Frustrating spins 1/2 on a closed ladder of 3 rungs with crossed diagonals

All 6 sites have spin s = 1/2. H = Σ J Sᵢ·Sⱼ over 15 bonds:
J = 3 on 1–4, 1–6, 2–4, 2–6, 3–4, 3–6
J = 1 on 4–5, 5–6
J = x on 1–2, 1–3, 1–5, 2–3, 2–5, 3–5, 4–6
As x rises from 0, bound the first point x* at which the ground state's total spin changes.

Bounds are rounded outwards (lower ones down, upper ones up), and the intercepts and slopes of the states' lines are rounded up. Percentages come from the printed bounds.

Write H = A + xB. For x ≤ 0, Lieb–Mattis applies to the sublattices {1,2,3,5} and {4,6}, of spins 4×1/2 = 2 and 2×1/2 = 1, so S = 1. Let E be the lowest energy with S = 1, and F that of the other 3 sectors. Certified diagonalization (<0.1 s) gives, at x = 0:
S | multiplets | energy ≥ | slope ⟨B⟩ ≤
0 | 5 | −7.001 | −0.249
1 | 9 | −7.792 | 1.623
2 | 5 | −2.855 | 1.645
3 | 1 | 4.999 | 1.751

Split B into solvable pieces, with S(…) summing spins:
  0.5 S(1,2,3,5)² ≥ 0
  S₄·S₆ ≥ −(1/2)×(1/2 + 1) = −0.75
Subtract the squares' s(s+1) terms, 2×0.75 = 1.5. So B ≥ −0.75 − 1.5 = −2.25. By Weyl, F ≥ −7.001 − 2.25x while E's state at x = 0 gives E ≤ −7.791 + 1.623x, so x* ≥ 0.79/3.873 ≥ 0.203.

E and F are concave, so they lie above their chords and below their states' lines ⟨A⟩ + x⟨B⟩. The spin holds while one of E's lines is under F's chords, and has changed once one of F's lines is under E's chords. A coarse scan first finds the spin changed at x = 0.5, so start there.
x = 0.5: E ≥ −6.996 with line −7.771 + 1.552x, and F ≥ −7.126 (S = 0) with line −6.999 − 0.249x.
  −7.771 + 1.552x minus F's chord is −0.77 at 0 and 0.131 at 0.5, so x* ≥ 0.5×0.77/0.901 ≥ 0.4273.
  S = 0's line from x = 0, −6.999 − 0.249x, minus E's chord is 0.793 at 0 and −0.1275 at 0.5, so x* ≤ 0.5×0.793/0.9205 ≤ 0.4308.
x = 0.43: E ≥ −7.105 with line −7.7776 + 1.5646x, and F ≥ −7.1076 (S = 0) with line −6.9999 − 0.2499x.
  −7.7776 + 1.5646x minus F's chord is −0.7766 at 0 and 0.002778 at 0.43, so x* ≥ 0.43×0.7766/0.779378 ≥ 0.4284.
  −6.9999 − 0.2499x minus E's chord is 0.7921 at 0 and −0.002357 at 0.43, so x* ≤ 0.43×0.7921/0.794457 ≤ 0.4288.

So 0.4284 ≤ x* ≤ 0.4288. The width is 0.093% of the lower end, and Weyl's bound reached 47% of that end. To first order in x, S = 0 would cross at (−7.001 + 7.792)/(1.623 + 0.249) ≈ 0.423. Classical spins start to cant near 0.600. Further diagonalization finds a ground state with S = 0 at x = 0.43, 0.5, 1, 1.5, 2, 3, 5 and 10.